Temple's bound as a function of the coupling for a linear rotor in an axial field

A linear rotor has H = L² + V with V = gP and P = cos²θ, in units of its rotational constant. E₀ is its lowest energy with L_z = 2. Enclose E₀ by explicit functions of a small g ≥ 0.

Bounds are rounded outwards (lower ones down, upper ones up). Percentage gaps come from the rounded numbers as printed.

Writing ψ = f(θ) sin²θ e^(2iϕ) turns H into −∇² + V on f, where ∇²f = f″ + 5f′ cot θ, with weight sin⁵θ, and V gains the constant 6. Put c = cos θ ∈ [−1, 1].

At g = 0, φ = 1 has energy 6 and the next level is 12. As P ≥ 0, the next level stays at or above 12. Averaging over the normalized measure, ⟨cⁿ⁺²⟩/⟨cⁿ⟩ = (n + 1)/(n + 7) and odd moments vanish, so ⟨c²⟩ = 1/7, ⟨c⁴⟩ = 1/21, ⟨c⁶⟩ = 5/231 and ⟨c⁸⟩ = 5/429. Then
  ⟨P⟩ = ⟨c²⟩ = 1/7
  ⟨P²⟩ = ⟨c⁴⟩ = 1/21
so for g < 42, Temple's inequality puts E₀ between η = 6 + g/7 and η − (4/147)g²/(6 − g/7).

The state f = (1 + gh)φ with h = 1/98 − c²/14 has ⟨h⟩ = 0 and cancels the first order, leaving (H − η)f = g²Rφ with R = (P − 1/7)h = −c⁴/14 + c²/49 − 1/686. Here
  ⟨h²⟩ = ⟨c⁴/196 − c²/686 + 1/9604⟩ = 1/4116 − 1/4802 + 1/9604 = 1/7203
  ⟨R⟩ = ⟨−c⁴/14 + c²/49 − 1/686⟩ = −1/294 + 1/343 − 1/686 = −2/1029
  ⟨hR⟩ = ⟨c⁶/196 − 3c⁴/1372 + 3c²/9604 − 1/67228⟩ = 5/45276 − 1/9604 + 3/67228 − 1/67228 = 20/554631
  ⟨R²⟩ = ⟨c⁸/196 − c⁶/343 + 3c⁴/4802 − c²/16807 + 1/470596⟩ = 5/84084 − 5/79233 + 1/33614 − 1/117649 + 1/470596 = 332/16823807
So the squared norm is N = 1 + g²/7203, and the form of H − η is q = 20g³/554631 − 2g²/1029. With Δ = 6 − g/7, Temple's inequality reads (Δq − g⁴⟨R²⟩)/(ΔN − q) ≤ E₀ − η ≤ q/N while ΔN > q, that is
  (−4g²/343 + 274g³/554631 − 1256g⁴/50471421)/(6 − g/7 + 20g²/7203 − 31g³/554631) ≤ E₀ − η ≤ (20g³/554631 − 2g²/1029)/(1 + g²/7203)
Both sides start with the second-order term −2g²/1029.

At three couplings, the last bounds on E₀ and their gap as a share of the second-order term are
g | lower | upper | numerical (uncertified) | size of that term | gap
4 | 6.54192 | 6.54271 | 6.54250 | 0.0311 | 2.5%
11 | 7.333 | 7.388 | 7.377 | 0.235 | 23%
22 | 7.41 | 8.63 | 8.48 | 0.941 | 130%